A spin glass with local fields on the square-octagon lattice, repeating every 24 sites

The infinite square-octagon lattice consists of the integer points (x, y) with exactly one coordinate divisible by 3, with metric R² = x² + y². Spins σ = ±1 have H = −Σ J σσ′ − Σ η σ, with bonds on the pairs at R² = 1 and those at 2. The couplings have periods (9,0) and (0,6). A cell's sites are a (1,0), b (2,0), c (4,0), d (5,0), e (7,0), f (8,0), g (0,1), h (3,1), i (6,1), j (0,2), k (3,2), l (6,2), m (1,3), n (2,3), o (4,3), p (5,3), q (7,3), r (8,3), s (0,4), t (3,4), u (6,4), v (0,5), w (3,5), x (6,5). Two letters name a bond, which may cross into the next cell. Unless listed, J = 1 and η = 0.

Sample 1: J = −1 on bw, dx, ef, ex, jr, op, ux; η = −1 on c, m; η = 1 on e, s; η = −2 on n; η = 2 on b, k, t.
Sample 2: J = −1 on bw, cd, il, lp, op; η = −1 on d, u; η = 1 on p, t; η = −2 on c, l, m, s; η = 2 on a, i, k.
Sample 3: J = −1 on mn, op; η = −1 on c; η = 1 on o, u, v, w.
Sample 4: J = −1 on av, ef, ei, qu, ux; η = 1 on k; η = −2 on b, j, m, o, x; η = 2 on i, n, p, q, r.

Bound each sample's ground-state energy per cell, E₀, over all configurations of the infinite lattice.

Per cell, E = −S + 2W, where S is the sum of the strengths |J| and |η|, and W is that sum over the broken (positive) terms. A loop with a negative product of J, or a path [a…b] with a negative product of J and its two end fields, must break one of these terms. If such loops and paths are weighted so that those through each term add to at most its strength, their total weight is at most W. Those tried here repeat no letter, paths have at most 6 terms, and loops must close in the infinite lattice.

Sample 1 has S = 48. Its shortest candidates have 3 terms ([kn], [ms], [nt]), and the best weights give W ≥ 3. Breaking kn, ms, nt in every cell would pay for these, but gives bhcw no break. Allowing up to 4, 5, 6, 8 terms (12, 18, 33, 37 candidates) gives 5, 6, 13/2, 7.
The certificate puts weight 1 on [kn], [nt]; 1/2 on [ms], bhcw, jmsr, [bwt], [chk], [cdie], [efvs], [bagjm], cdxupotw, efvsrqux. So E₀ ≥ −48 + 2·7 = −34.
Setting σ = −1 only on c, d, e, i, l, p, q, r, u, w breaks ch, rs, tw, e, m, n (a single letter is a field), so W = 7 and E₀ = −34. The shortest loops and paths proved 43% of W.

Sample 2 has S = 54. Its shortest candidates have 3 terms ([cd], [di], [pu]), and the best weights give W ≥ 2. Breaking pu, d in every cell would pay for these, but gives bhcw no break. Allowing up to 4, 5, 6 terms (14, 30, 55 candidates) gives 13/2, 17/2, 9.
The certificate puts weight 1 on [di], lpuq, [kop], [knm], [agjm], [cdxu], [iefvs]; 1/2 on bhcw, [cwt], [abwt], [abhc]. So E₀ ≥ −54 + 2·9 = −36.
Setting σ = −1 only on c, j, l, m, n, o, q, r, s, t, u, w breaks ch, gj, kn, ko, pu, sv, ux, d, t, so W = 9 and E₀ = −36. The shortest loops and paths proved 22% of W. A ground state can break terms with spare strength only at zero density, and here these are av, ex, fg, hk, il, jr, ms, nt, ot, qr, rs, l, s.

Sample 3 has S = 41. Its shortest candidate has 3 terms ([cw]), and the best weights give W ≥ 1. Breaking cw in every cell would pay for it, but gives [opu] no break. Allowing up to 4, 5, 6, 8 terms (2, 6, 10, 14 candidates) gives 2, 2, 2, 3.
The certificate puts weight 1 on [cw], [opu], abhknmjg. So E₀ ≥ −41 + 2·3 = −35.
Setting σ = +1 on the whole cell breaks mn, op, c, so W = 3 and E₀ = −35. The shortest loops and paths proved 33% of W.

Sample 4 has S = 57. Its shortest candidates have 3 terms ([jr], [ko], [mn], [op]), and the best weights give W ≥ 4. Breaking jr, ko, mn, op in every cell would pay for these, but gives agfv no break. Allowing up to 4 terms (18 candidates) gives 9.
The certificate puts weight 1 on [jr], [mn], [op], agfv, [bhk], [idx], [msr], [nko], [qux]. So E₀ ≥ −57 + 2·9 = −39.
Setting σ = +1 only on f, i, l, p, q, r, s, u, v breaks di, fg, jr, ms, op, qu, k, n, so W = 9 and E₀ = −39. The shortest loops and paths proved 44% of W. Strength is spare on ab, bw, cd, ch, cw, ef, ei, ex, gj, il, jm, lp, lq, nt, ot, pu, qr, sv, tw, b, i, j, p, q.

All this took 0.2 s.